12 repelling beads joined by 16 springs

Classical beads a to l move in three dimensions. Each of the springs ab, al, bc, bl, cd, ch, cl, de, ef, fg, fi, fj, gh, ij, ik, jk has the energy r²/2, and each of the 66 pairs of beads adds −ln r, r being their distance. Springs can cross. Enclose the lowest energy E₀.

Bounds are rounded outwards (lower ones down, upper ones up), the best c down, and energies in other dimensions up. Gaps come from the printed bounds.

For any w > 0, −ln r ≥ m(w) − wr²/2 with m = (1 + ln w)/2, and equality at w = 1/r². Giving each pair a weight w leaves Σ m(w) plus a quadratic form in the positions, with the matrix Ω = L − L(w), where L is the springs' graph Laplacian and L(w) that of the weights. So Ω ⪰ 0 proves E₀ ≥ Σ m(w).

Equal weights. The degrees are 2, 3, 4, 2, 2, 4, 2, 2, 3, 3, 2, 3, and det(λ − L) = λ(λ − 1)(λ − 2)(λ − 3)²(λ − 4)²(λ² − 6λ + 4)(λ³ − 9λ² + 20λ − 4). Its lowest nonzero root, 0.22154, must cover the eigenvalue 12w of L(w), so w = 0.01846 (rounded down) and E₀ ≥ −98.75.

Paths. There are 16, 16, 15, 8, 6, 4, 1 pairs at graph distances D = 1, 2, 3, 4, 5, 6, 7. Try w = c/D². By Cauchy–Schwarz a pair's r² is at most D times the sum of r² along a shortest path, so it loads each spring there by c/D, shared equally among such paths. The loads, divided by c, are
cd ch ef fg: 1 + 4/2 + (9/2)/3 + 3/4 + 3/5 + 2/6 + (1/2)/7 = 6.2548
de gh: 1 + 2/2 + (11/2)/3 + 4/4 + 3/5 + 2/6 + (1/2)/7 = 5.8381
bc cl fi fj: 1 + (5/2)/2 + 3/3 + 2/4 + (5/2)/5 + 2/6 + (1/2)/7 = 4.6548
ab al ik jk: 1 + (1/2)/2 + 1/3 + 1/4 + (1/2)/5 + 1/6 + (1/2)/7 = 2.1714
bl ij: 1
Loads up to 1 keep Ω ⪰ 0, so c ≈ 0.1599. The unrounded c gives m ≈ −0.41667, −1.10982, −1.51528, −1.80297, −2.02611, −2.20843, −2.36258 and E₀ ≥ −84.93. Testing Ω directly allows c = 0.2012, for −77.35.

Free weights. E is convex in the Gram matrix of the beads, so its minimum in 11 dimensions is easy to find, and its unrounded distances give the best w, here rounded down.
pairs | D | r | w | m
ab al ik jk | 1 | 1.360 | 0.54 | 0.1919
bc cl fi fj | 1 | 2.156 | 0.215 | −0.2686
bl ij | 1 | 0.807 | 1.53 | 0.7126
cd ch ef fg | 1 | 2.530 | 0.156 | −0.4289
de gh | 1 | 2.560 | 0.152 | −0.4419
ac fk | 2 | 3.416 | 0.0856 | −0.7290
bd bh dl ei ej gi gj hl | 2 | 4.558 | 0.0481 | −1.0172
ce cg df fh | 2 | 4.971 | 0.0404 | −1.1045
dh eg | 2 | 2.126 | 0.221 | −0.2548
ad ah ek gk | 3 | 5.810 | 0.0296 | −1.2600
be bg di dj el gl hi hj | 3 | 7.066 | 0.02 | −1.4560
cf | 3 | 7.152 | 0.0195 | −1.4687
dg eh | 3 | 3.328 | 0.0903 | −0.7023
ae ag dk hk | 4 | 8.340 | 0.0143 | −1.6237
bf ci cj fl | 4 | 9.278 | 0.0116 | −1.7284
af ck | 5 | 10.568 | 0.00895 | −1.8581
bi bj il jl | 5 | 11.402 | 0.00769 | −1.9339
ai aj bk kl | 6 | 12.692 | 0.0062 | −2.0416
ak | 7 | 13.985 | 0.00511 | −2.1383
Ω has the diagonal 0.72, 0.546, 3.04, 1.16, 1.16, 3.04, 1.16, 1.16, 0.546, 0.546, 0.72, 0.546, and exact elimination finds only the positive pivots 0.720, 0.252, 0.911, 0.673, 0.263, 0.837, 0.424, 0.003, 0.175, 0.03, 0.0005. So E₀ ≥ −70.731. Weights of 14 digits (0.01 s) give −70.680422, and with the best of 150 descents in 3D,
−70.680422 ≤ E₀ ≤ −70.680415.

Relative to the spring energy, which the virial theorem fixes at 33, the gap is 85% with equal weights, 43% with paths, 20% with the best c and under 0.0001% with free weights. The relaxed optimum spans 4 dimensions (numerically), with Σx² = 260, 4.52, 0.325, 0.325 along its principal axes. The best energies found in 1D (−62.3298) and in 2D (−70.6764) obey the same bound.